Ground-state energy of soft matter on a line with the contact repulsion max(0, 1 − r/2)³

Identical classical particles lie on a line at mean density 1, with the pair energy v(r) = max(0, 1 − r/2)³. They may coincide. Bound e₀, the infimum of the energy per particle e over all periodic configurations, with any cell and any number of particles in it.

Bounds are rounded outwards (lower ones down, upper ones up) after allowing for numerical error, which can move even a round value. Unless stated otherwise, gaps come from the printed bounds.

Poisson summation gives, for any smooth and rapidly falling radial h,
e = [ĥ(0) − h(0)]/2 + ½ Σ n (v − h)(r) + ½ Σ m ĥ(k),
where n is the mean number of partners at distance r, m ≥ 0 is the Bragg intensity at |k| > 0 (1 for each reciprocal vector of a lattice), and transforms use exp(−2πik·x). The first term is Cohn and Kumar's bound if h ≤ v and ĥ ≥ 0. Numerically v̂(0) = 1.000, and v̂ stays above −10⁻⁵ up to k = 4.

The best trial crystal from a wider scan, and four of its rivals, with each pair on a site costing v(0) = 1. Both v and e use the unrounded r, and e covers all shells, with the tail bounded.
crystal | per site | first three r (n) on other sites | v(r) | e, at most
evenly spaced | 1 | 1 (2), 2 (2), 3 (2) | 0.125, 0, 0 | 0.125000001
evenly spaced | 2 | 2 (4), 4 (4), 6 (4) | 0, 0, 0 | 0.501
evenly spaced | 3 | 3 (6), 6 (6), 9 (6) | 0, 0, 0 | 1.001
evenly spaced | 4 | 4 (8), 8 (8), 12 (8) | 0, 0, 0 | 1.51
evenly spaced | 5 | 5 (10), 10 (10), 15 (10) | 0, 0, 0 | 2.01
Here v is convex, so Jensen's inequality for the j-th neighbours, whose mean distance is j, already proves even spacing optimal. What follows shows how well the Fourier method recovers that.

A certificate of degree 3. With x = 0.5πr² and y = πk²/0.5, the transform takes x, x², x³ times e⁻ˣ to 0.5 − y, 0.75 − 3y + y², 1.875 − 11.25y + 7.5y² − y³ times 0.5^(−1/2) e⁻ʸ. So
h = (0.5116 + 0.07864x − 0.006766x² − 0.004448x³) e⁻ˣ has
ĥ = 0.5^(−1/2) (0.5375055 − 0.008302y − 0.040126y² + 0.004448y³) e⁻ʸ.
Interval arithmetic proves h ≤ v and ĥ ≥ 0. It's nearly tight at r = 0.98 (v = 0.1327, h = 0.1326), r = 1.74 (v = 0.002197, h = 0.002186) and k = 0.99 (ĥ = 1.0×10⁻⁵). With ĥ(0) = 0.76015 it gives e₀ ≥ 0.12427.

Higher degrees, verified in the same way, with the best of five widths. Gaps are relative to the upper bound. The shells (uncertified) are the first with a weight over 0.001 in the relaxed optimum, the cheapest n, m ≥ 0 that obey Poisson's formula to that degree. No configuration need have them.
degree | x/πr² | r (n) | k (m) | lower bound | gap | seconds (for that width)
3 | 0.5 | 0.985 (1.87), 1.736 (1.2) | 0.989 (2) | 0.124301 | 0.56% | 0.04
7 | 1 | 0.992 (1.94), 1.821 (1.1) | 0.961 (1.33), 1.109 (0.74) | 0.124757 | 0.19% | 0.07
15 | 1.5 | 0.993 (1.92), 1.225 (0.081), 1.943 (1.19) | 0.963 (1), 1.043 (1.01) | 0.1249898 | 0.0082% | 0.1
27 | 2 | 0.996 (1.94), 1.124 (0.061), 1.501 (0.0076) | 0.976 (1.02), 1.027 (0.98) | 0.12499839 | 0.0013% | 0.3
41 | 2 | 0.997 (1.94), 1.086 (0.053), 1.281 (0.0033) | 0.983 (1.01), 1.019 (0.99) | 0.124999563 | 0.00035% | 0.6
So 0.124999563 ≤ e₀ ≤ 0.125000001.

The gap, from unrounded values, shell by shell in the best trial state:
shell | n or m | share of gap
r = 1 | 2 | 12.9%
r = 2 | 2 | 44.8%
r = 3 | 2 | 0.1%
k = 1 | 2 | 18.8%
k = 2 | 2 | 8.5%
k = 3 | 2 | 5.9%
Farther shells supply 9.0%.

The last h also proves e₀ ≥ 0.3750469819ρ − 0.2500474189 at every density ρ.